Order of two Bloch levels at k = (1, 0, 0) in a body-centred tetragonal lattice with space group I4mm

A particle in the infinite continuum has H = −∇² + V, with

V = −0.8 C₁ + 0.8 C₂
C₁ = cos x sin z + cos y sin z
C₂ = cos x cos y sin 2z

The coordinates are the phases bᵢ·r of the conventional cell's reciprocal basis, so ∇² = ∂x² + ∂y² + 1.5∂z², with energies in units of ħ²b₁²/2m. Reciprocal vectors G = (h, j, l) have integer entries with h + j + l even, and |G|² = h² + j² + 1.5l².

At Bloch vector k = (1, 0, 0), sector A is even under (x, y, z) → (−x, y, z) and (−y, −x, z). Sector B is even under (x, −y, z), and odd under (−x, y, z). Bound their lowest levels, E_A and E_B, and Δ = E_B − E_A.

Bounds are rounded outwards (lower ones down, upper ones up). Percentages, and bounds on Δ for this V, come from the printed numbers.

Term by term V ≥ −(0.8×2 + 0.8×1) = −2.4, and subdividing the cell proves V ≥ v = −2.08.

Sector A has symmetrized waves of kinetic energy 1, 1.5, 1.5, …, of which nine are needed.

function | kinetic energy t | mean square
f₁ = cos x + cos y | 1 | 1
f₂ = sin z | 1.5 | 1/2
f₃ = cos x cos y cos z | 3.5 | 1/8
f₄ = cos x cos y sin z | 3.5 | 1/8
f₅ = cos 2x sin z + cos 2y sin z | 5.5 | 1/2
f₆ = cos x cos 2z + cos y cos 2z | 7 | 1/2
f₇ = cos x sin 2z + cos y sin 2z | 7 | 1/2
f₈ = cos 2x cos y sin 2z + cos x cos 2y sin 2z | 11 | 1/4
f₉ = cos x cos y cos 3z | 15.5 | 1/8

C₁f₁ = f₂ + 2 f₄ + (1/2) f₅
C₂f₁ = (1/2) f₇ + (1/2) f₈
Vf₁ = −0.8 f₂ − 1.6 f₄ − 0.4 f₅ + 0.4 f₇ + 0.4 f₈
C₁f₂ = (1/2) f₁ − (1/2) f₆
C₂f₂ = (1/2) f₃ − (1/2) f₉
Vf₂ = −0.4 f₁ + 0.4 f₃ + 0.4 f₆ − 0.4 f₉

So f₁ has energy θ = 1, and squared couplings (after normalization) w₂ = 0.8²/2 = 0.32, w₄ = 1.6²/8 = 0.32, w₅ = 0.4²/2 = 0.08, w₇ = 0.4²/2 = 0.08 and w₈ = 0.4²/4 = 0.04. Orthogonal to f₁ and f₂, H ≥ t + v ≥ 1.5 − 2.08 = −0.58. So E = −0.59 is a lower bound if the Schur complement of H − E on f₁ and f₂ is nonnegative. Each other function lowers that by at most the product of its couplings over t + v − E, which leaves [[a, b], [b, c]], with
a = 1.59 − 0.32/2.01 − 0.08/4.01 − 0.08/5.51 − 0.04/9.51 ≥ 1.392
c = 1.045 − 0.02/2.01 − 0.08/5.51 − 0.02/14.01 ≥ 1.019
b = −0.4
As a > 0 and ac ≥ b², E_A ≥ −0.59. From above, f₁ + u f₂ has energy (1 − 0.8 u + 0.75 u²)/(1 + 0.5 u²), and u = 0.92 gives E_A ≤ 0.64.

Sector B starts at t = 1, 3.5, 3.5, …, of which 13 are needed.

function | t | mean square
g₁ = sin x | 1 | 1/2
g₂ = sin x cos y sin z | 3.5 | 1/8
g₃ = sin 2x cos y | 5 | 1/4
g₄ = sin x cos 2y | 5 | 1/4
g₅ = sin 2x sin z | 5.5 | 1/4
g₆ = sin 2x cos z | 5.5 | 1/4
g₇ = sin x cos 2z | 7 | 1/4
g₈ = sin 2x cos 2y cos z | 9.5 | 1/8
g₉ = sin 2x cos y sin 2z | 11 | 1/8
g₁₀ = sin 2x cos y cos 2z | 11 | 1/8
g₁₁ = sin x cos 2y cos 2z | 11 | 1/8
g₁₂ = sin 2x cos 3z | 17.5 | 1/4
g₁₃ = sin 2x cos 2y cos 3z | 21.5 | 1/8

C₁g₁ = g₂ + (1/2) g₅
C₂g₁ = (1/2) g₉
Vg₁ = −0.8 g₂ − 0.4 g₅ + 0.4 g₉
C₁g₂ = (1/4) g₁ + (1/4) g₃ + (1/4) g₄ − (1/4) g₇ − (1/4) g₁₀ − (1/4) g₁₁
C₂g₂ = (1/8) g₆ + (1/8) g₈ − (1/8) g₁₂ − (1/8) g₁₃
Vg₂ = −0.2 g₁ − 0.2 g₃ − 0.2 g₄ + 0.1 g₆ + 0.2 g₇ + 0.1 g₈ + 0.2 g₁₀ + 0.2 g₁₁ − 0.1 g₁₂ − 0.1 g₁₃

Here θ = 1, and w₂ = 0.8²/4 = 0.16, w₅ = 0.4²/2 = 0.08 and w₉ = 0.4²/4 = 0.04. Keeping g₁ and g₂, with E = 0.898 below 3.5 − 2.08:
a = 0.102 − 0.08/2.522 − 0.04/8.022 ≥ 0.0652
c = 0.6505 − 0.04/2.022 − 0.005/2.522 − 0.02/4.022 − 0.0025/6.522 − 0.02/8.022 − 0.005/14.522 − 0.0025/18.522 ≥ 0.6204
b = −0.2
As a > 0 and ac ≥ b², E_B ≥ 0.898. From above, g₁ + u g₂ has energy (1 − 0.4 u + 0.875 u²)/(1 + 0.25 u²), and u = 0.31 gives E_B ≤ 0.938.

So far 0.258 ≤ Δ ≤ 1.528, which already puts A lower. Now let P project on a sector's n functions of least kinetic energy, listed above or not. Ritz's upper bound ignores the rest. Schur's lower bound keeps the couplings to them, but lowers V to −2.08 among them. Aronszajn's lowers W = V + 2.08 ≥ 0 to WP(PWP)⁻¹PW, and also bounds the second level, which Temple's inequality needs.

sector | n | Ritz (upper) | Schur | Aronszajn | Temple | (upper − best lower)/splitting | time
A | 1 | 1.00 | −0.79 | −0.63 | no bound | 399% | 4 ms
A | 3 | 0.64 | 0.34 | 0.38 | −0.05 | 64% | 4 ms
A | 8 | 0.535 | 0.493 | 0.496 | 0.306 | 9.6% | 4 ms
A | 18 | 0.5069 | 0.5050 | 0.5050 | 0.4810 | 0.47% | 5 ms
A | 41 | 0.505278 | 0.505254 | 0.505254 | 0.504683 | 0.0059% | 7 ms
A | 93 | 0.50525594 | 0.50525592 | 0.50525592 | 0.50525532 | 4.9×10⁻⁶% | 18 ms
B | 1 | 1.00 | 0.73 | 0.75 | 0.33 | 61% | 4 ms
B | 3 | 0.938 | 0.898 | 0.899 | 0.869 | 9.6% | 4 ms
B | 7 | 0.9188 | 0.9122 | 0.9123 | 0.8989 | 1.6% | 4 ms
B | 16 | 0.91376 | 0.91360 | 0.91360 | 0.91293 | 0.039% | 5 ms
B | 36 | 0.913655 | 0.913622 | 0.913622 | 0.913407 | 0.0081% | 7 ms
B | 85 | 0.91362540 | 0.91362523 | 0.91362523 | 0.91362316 | 4.2×10⁻⁵% | 18 ms

Hence 0.40836929 ≤ Δ ≤ 0.40836948, and A is lower. Among all the levels at this k (uncertified), E_A is band 1 and E_B is shared by bands 2 and 3.

First-order perturbation theory gives Δ = 0, missing the splitting. Second order gives 1 − 0.32/0.5 − 0.32/2.5 − 0.08/4.5 − 0.08/6 − 0.04/10 ≈ 0.19689 for A, which is provably too low, by about 76% of |Δ|. For B it gives 1 − 0.16/2.5 − 0.08/4.5 − 0.04/10 ≈ 0.91422, which is provably too high, by about 0.15% of |Δ|.

By Hellmann–Feynman, ⟨C⟩ is a level's slope in that term's amplitude. Every term has mean 0 in f₁ and g₁. The means in the converged states are uncertified, and the last column is proved.

term | mean in state A | in state B | Δ without the term
C₁ | 0.88 | 0.21 | [0.0133, 0.0134]
C₂ | −0.06 | −0.01 | [0.390, 0.391]